Three qubits on a chain with antisymmetric exchange, and one mode with transverse coupling

With Pauli matrices X, Y, Z and an untruncated oscillator a, in units of a's quantum,
H = 0.5(Z₁ + Z₂) + Z₃ + X₁Z₂ − Z₁X₂ + X₂Z₃ − Z₂X₃ + a†a + 0.8(X₁ + X₂ + X₃)(a + a†).
Bound the ground energy E from below, by sums of squares and by constraints on the ground state's moments.

Bounds are rounded outwards (lower ones down, upper ones up). Gaps and percentages come from the printed numbers.

H is real. A Ritz state with up to 25 quanta gives E ≤ −6.37773786, which is S ≈ 2.84 below the uncoupled level at −3.537. Dropping the square A†A with A = 0.8(X₁ + X₂ + X₃) + a leaves −1.92 + 0.5(Z₁ + Z₂) + Z₃ − 1.28(X₁X₂ + X₁X₃ + X₂X₃) + X₁Z₂ − Z₁X₂ + X₂Z₃ − Z₂X₃, so E ≥ −6.7519, a gap of 0.13 S.

Any other squares A†A may be dropped too, if what remains acts on the qubits alone. Letting A combine a, a† and qubit operators of the same symmetry gives −6.3938, closing 96% of that gap. Further terms in A, the best pair first, with the runners-up in brackets:
X₁X₃a and X₁X₃a†: −6.37817, 99.9% closed (in their place, the pair with X₃a would reach about −6.37885 and that with X₁X₂X₃a −6.37921).

Allowing every A that is linear in the oscillator is the same as minimizing ⟨H⟩ over moments of degree 2 with all ⟨A†A⟩ ≥ 0, and gives −6.3777398. An eigenstate also has ⟨[H, O]⟩ = 0.
A ground state has ⟨O†[H, O]⟩ ≥ 0 as well, since O cannot lower its energy. One case limits the fourth moment:
O = a²: ⟨1.6(X₁a†²a + X₂a†²a + X₃a†²a) + 2a†²a²⟩ ≤ 0.

In the table O runs over the products whose commutator fits the degree, and ⟨Oᵢ†[H, Oⱼ]⟩ is a positive matrix. A row keeps the bound from a subset of its constraints if that came out higher.
constraints | moments | lower bound | gap/S | time
degree 2: squares | 199 | −6.3777398 | 6.8e-7 | 60 ms
and [H, O] | 199 | −6.37773789* | 1.1e-8 | 80 ms
and O†[H, O] | 199 | −6.37773788* | 7.0e-9 | 0.8 s
degree 4: squares alone | 491 | −6.3777398 | 6.8e-7 | 0.5 s
and O†[H, O] for O = a² | 491 | −6.3777393 | 5.1e-7 | 0.7 s
and [H, O] | 491 | −6.37773788* | 7.0e-9 | 0.7 s
and O†[H, O] | 491 | −6.37773788* | 7.0e-9 | 10 s
*Proved, but the solver was too inaccurate to tell whether these constraints give more.
Squares of degree 4 alone gain nothing, as their quartic terms cannot cancel. The solver's residuals are bounded with the ground state's ‖aᵏψ‖ ≤ 2.4ᵏ, which follows from taking those powers for O.

With ⟨H⟩ held below the Ritz bound, the sixth row encloses these moments of the equal mixture of ground states:
moment | first row's optimum (uncertified) | proved
⟨Z₁⟩ | 0.145 | [0.1452, 0.1453]
⟨Z₂⟩ | −0.152 | [−0.1517, −0.1516]
⟨Z₃⟩ | −0.523 | [−0.5232, −0.5231]
⟨X₁Z₂⟩ | −0.157 | [−0.1567, −0.1566]
⟨Z₁X₂⟩ | 0.150 | [0.1504, 0.1505]
⟨X₂Z₃⟩ | −0.509 | [−0.5089, −0.5088]
⟨Z₂X₃⟩ | −0.094 | [−0.0943, −0.0942]
⟨X₁a⟩ | −2.227 | [−2.2272, −2.2270]
⟨X₂a⟩ | −2.222 | [−2.2217, −2.2216]